A moment hierarchy for spins 1/2 on a 22-site fragment of the face-centred cubic lattice

All 22 sites have spin s = 1/2. H = Σ J Sᵢ·Sⱼ over 48 bonds:
J = 1 on the path 5–6–…–9, the path 14–15–…–18, 1–2, 1–5, 1–6, 2–5, 2–6, 3–4, 3–8, 3–9, 4–8, 4–9, 6–10, 6–12, 7–10, 7–11, 7–12, 7–13, 8–11, 8–13, 10–11, 10–12, 10–15, 10–16, 11–13, 11–15, 11–16, 12–13, 12–16, 12–17, 13–16, 13–17, 14–19, 14–20, 15–19, 15–20, 17–21, 17–22, 18–21, 18–22, 19–20, 21–22
It has 4,194,304 states and 31,104 site symmetries. Enclose its ground-state energy E₀.

Bounds are rounded outwards (lower ones down, upper ones up). Gaps and percentages come from the printed bounds.

Luttinger–Tisza. As a matrix, J + diag(μ) ⪰ 0 for μ = 1 on {1…5,9,14,18…22} and 2 on {6,7,8,10,11,12,13,15,16,17}. Then H + ½Σ μSᵢ² is a sum of squares, and E₀ ≥ −½Σ μ s(s+1) = −½(12×1×0.75 + 10×2×0.75) ≥ −12.0000. With s² instead, unentangled states have ⟨H⟩ ≥ −4.0000.

Or split H into solvable pieces and their symmetry images, and add up the minima. S(A) sums the spins on the sites A:
  0.5 S(1,2,5,6)² ≥ 0; likewise S(3,4,8,9)², S(14,15,19,20)² and S(17,18,21,22)²
  0.5 S(6,7,10,12)² ≥ 0; likewise S(7,8,11,13)², S(10,11,15,16)² and S(12,13,16,17)²
Subtract the squares' s(s+1) terms, 16×0.75 = 12. So E₀ ≥ −12.

Singlets on 1–6, 2–5, 3–9, 4–8, 7–13, 10–12, 11–16, 14–20, 15–19, 17–22, 18–21 give E₀ ≤ −11×0.75 = −8.25.

Matrix-product states of spin 0 keeping 10 and 26 multiplets (1 s) certify E₀ ≤ −9.3418 and −9.3460. From below, minimize ⟨H⟩ over moments that obey ⟨O†O⟩ ≥ 0 for O in a growing span of operators, and two commutator conditions that any ground state meets. Quadratics are Sᵢ·Sⱼ, Sᵢ×Sⱼ and the symmetric traceless tensors SᵢᵃSⱼᵇ. Gaps are relative to the best trial energy, −9.3460:
  the identity and the 22 spins, which is Luttinger–Tisza with the best μ (11 moments, <0.1 s): E₀ ≥ −12.0000, gap 28%
  + quadratics on the 48 bonds (68 moments, 0.1 s): E₀ ≥ −9.6250, gap 3.0%
  + quadratics on 105 pairs within distance 2 (160 moments, 0.4 s): E₀ ≥ −9.5302, gap 2.0%
  + quadratics on all 231 pairs (221 moments, 0.8 s): E₀ ≥ −9.5121, gap 1.8%
  + ⟨[H, Sᵢ·Sⱼ×Sₖ]⟩ = 0 (221 moments, 0.3 s): E₀ ≥ −9.4369, gap 0.97%
  + ⟨[O†, [H, O]]⟩ ≥ 0 (221 moments, 2 s): E₀ ≥ −9.4185, gap 0.78%
  + Sᵢ(Sⱼ·Sₖ) and Sᵢ·Sⱼ×Sₖ on connected sites (686 moments, 3 s): E₀ ≥ −9.3548, gap 0.094%
So −0.42522 ≤ E₀/22 ≤ −0.42481. Entanglement gains at least −4 + 9.346 = 5.346, and the enclosure's width, 0.0088, is 0.16% of that.

The quadratics gain 2.4879 in reaching −9.5121. That bound falls to −9.5410 (1% of the gain lost) without Sᵢ·Sⱼ, falls to −9.5409 (1% of the gain lost) without Sᵢ×Sⱼ and falls to −9.5204 (under 1% of the gain lost) without the tensors.

Uncertified mean ⟨Sᵢ·Sⱼ⟩ in the last relaxation (trial state in brackets), for 192 of the 231 pairs:
  distance 1: −0.250 (−0.250) on 12 pairs like 1–2, −0.233 (−0.234) on 12 pairs like 1–6, −0.074 (−0.074) on 12 pairs like 6–7, −0.223 (−0.222) on 12 pairs like 7–10
  distance 2: 0.019 (0.019) on 36 pairs like 1–7, −0.018 (−0.018) on 6 pairs like 6–8, 0.050 (0.050) on 12 pairs like 6–11
  distance 3: 0.008 (0.008) on 36 pairs like 1–8
  distance 4: −0.004 (−0.004) on 54 pairs like 1–3
The pieces' gap of 28% arises as the trial state's unrounded correlations give 0.5 S(1,2,5,6)² ≈ 0.05 against 0 and 0.5 S(6,7,10,12)² ≈ 0.61 against 0.

With ⟨H⟩ at most the trial energy, quadratics and commutators certify that in any ground state ⟨Sᵢ·Sⱼ⟩, averaged over the 12 pairs like 6–7, is in [−0.131, −0.05], out of [−0.75, 0.25]. Likewise S(S+1) ≤ 1.1, so the total spin is 0.